An acceptor in a cubic valence band under uniaxial strain

The Luttinger parameters are γ₁ = 1, γ₂ = 0.3 and γ₃ = 0.2. With spin-3/2 matrices J, in effective atomic units, H = 0.875p² − 0.3Σ_a p_a²J_a² − 0.2Σ_(a<b) p_ap_b(J_aJ_b + J_bJ_a) + 0.25J_z² − 1/r. Enclose E, the lowest level with F_z = L_z + J_z ≡ 1/2 mod 4 and even parity, in the 3D continuum.

Bounds, including intermediate ones, are rounded outwards (lower ones down, upper ones up); even an exact value may get a small safety margin. Gaps and percentages come from the printed numbers.

The bands' inverse masses are 0.4 and 1.6 along [001], and 0.6 and 1.4 along [111]. At p = 0 the states J_z = 3/2, 1/2, −1/2, −3/2 have energies 0.5625, 0.0625, 0.0625 and 0.5625, so the lowest edge is E₀ = 0.0625. The kinetic energy is ½p·Gp for a 12×12 matrix G, whose symmetric choice has eigenvalues 0.02918 (×4), 1 (×2), 1.371 (×4) and 2.2 (×2). The momenta commute, so 0.4iε_abc J_c can be added to G_ab for free, which makes them 0.4 (×6), 0.8 (×4) and 3.2 (×2).

The kinetic energy is at least 0.1995p², and the sector's lowest Coulomb level has n = 1, so E ≥ −1/(2·0.399·1²) + 0.0625 ≥ −1.1907. From above, the trial function e^(−λr) with nℓ, m, spin = 1s, 0, 1/2 has ⟨H⟩ = 0.5λ² − λ + 0.0625, and λ = 1 gives E ≤ −0.4375.

To prove E ≥ ε, show that H − ε has no negative eigenvalue. For a share t of the kinetic energy, write H − ε = [t(p² + λ²)/2 − 1/r] + W. The bracket is diagonal in the Sturmians, which are Coulomb functions with the common exponent λ and ⟨1/r⟩ = 1. Its entries are tλn − 1, with n = radial nodes + ℓ + 1, so only the first few are negative. W is a sum of squares ‖Xψ‖². Projecting each Xψ on a few Sturmians can only lower it, and leaves a finite matrix (Bazley–Fox).

Take t = 0.39, λ = 1.95 and ε = −0.679, so that W = ½p·(G − 0.39)p + diag(0.5000125, 0.0000125, 0.0000125, 0.5000125). Drop the last term, which is positive. Let c₁ to c₈ be ψ's coefficients on (nℓ, m, spin) = (1s, 0, 1/2), (2s, 0, 1/2), (3s, 0, 1/2), (3d, 2, −3/2), (3d, 1, −1/2), (3d, 0, 1/2), (3d, −1, 3/2), (3d, −2, −3/2). The bracket is nonnegative on all others, and on these it gives
  −0.2395c₁² + 0.521c₂² + 1.2815c₃² + 1.2815c₄² + 1.2815c₅² + 1.2815c₆² + 1.2815c₇² + 1.2815c₈².
Projected on n ≤ 2, the term in p·(G − t)p adds
  0.4461(c₁ − (√3/3)c₃ + 0.9465c₄ − (20√6/61)c₆ + (80√3/183)c₇ + (20√3/183)c₈)²
  + 1.073(c₄ − 0.6297c₅ + 0.6375c₆ − 0.2980c₇ − 0.07450c₈)²
  + 0.4131(c₅ − 0.1139c₆ + 0.5347c₇ − 0.1218c₈)²
  + 0.1583(c₆ − 0.3244c₇ + 1.149c₈)²
  + 0.2552(c₇ − 0.007074c₈)²
  + 0.06500(c₈)².
The sum has the diagonal 0.207, 0.521, 1.43, 2.75, 2.12, 2.17, 2.02, 1.58. Eliminating c₈ down to c₁ gives the pivots 1.58, 2.02, 2.02, 1.97, 2.50, 1.37, 0.521, 0.011. With no negative pivots, E ≥ −0.679.

Now every square is projected on n ≤ N + 1 and ℓ ≤ max ℓ + 1. The upper bound is Rayleigh–Ritz's on n ≤ N, with its own λ, and both are checked in interval arithmetic.
N | max ℓ | functions | λ | t | lower | upper | gap/binding | seconds, given λ
1 | 0 | 1 | 1.9 | 0.39 | −0.68 | −0.43 | 0.41 | 0.09
2 | 1 | 2 | 1.8 | 0.39 | −0.623 | −0.43 | 0.31 | 0.1
3 | 2 | 8 | 1.8 | 0.39 | −0.577 | −0.542 | 0.057 | 0.1
5 | 4 | 29 | 1.8 | 0.38 | −0.5622 | −0.5523 | 0.016 | 0.1
7 | 5 | 59 | 1.8 | 0.38 | −0.5579 | −0.55385 | 0.0066 | 0.1
10 | 6 | 156 | 1.8 | 0.38 | −0.5559 | −0.55433 | 0.0025 | 0.3
14 | 7 | 268 | 1.8 | 0.38 | −0.55502 | −0.55443 | 9.6e-4 | 0.4
20 | 8 | 640 | 1.8 | 0.38 | −0.55468 | −0.55446 | 3.6e-4 | 2
The binding energy obeys 0.61696 ≤ E₀ − E ≤ 0.61718, and relative gaps use its lower end. The earlier lower bounds fall short of the best upper one by 103% (G's least eigenvalue) and 20% (the worked projection).

Keeping only the lowest angular momenta, at N = 14 and the same λ, with t searched afresh:
max ℓ | its weight in ψ at N = 20 (uncertified) | lower | upper
0 | 0.9263 | −0.624 | −0.43
2 | 0.0725 | −0.5560 | −0.5520
4 | 0.0011 | −0.55507 | −0.55424

The best Ritz function's moments (uncertified), with the first trial's in brackets, are ⟨1/r⟩ ≈ 1.27 (1.00), ⟨r⟩ ≈ 1.22 (1.50), ⟨p²⟩ ≈ 1.92 (1.00), ⟨J_z⟩ ≈ 0.461 (0.500) and ⟨J_z²⟩ ≈ 0.329 (0.250).

Other levels, bounded the same way:
sector | level | lower | upper | level − E ≥ | ≤
F_z ≡ 3/2 mod 4, even | 1 | −0.1528 | −0.1507 | 0.4016 | 0.4040
F_z ≡ 3/2 mod 4, odd | 1 | −0.10467 | −0.10466 | 0.44979 | 0.45002
F_z ≡ 1/2 mod 4, odd | 1 | −0.10876 | −0.10875 | 0.44570 | 0.44593

Varying the coefficient of J_z²:
coefficient of J_z² | E₀ | binding at least | at most
0 | 0 | 0.64389 | 0.64423
0.125 | 0.03125 | 0.62834 | 0.62868
0.25 | 0.0625 | 0.61696 | 0.61718
0.5 | 0.125 | 0.60120 | 0.60154
1 | 0.25 | 0.58313 | 0.58347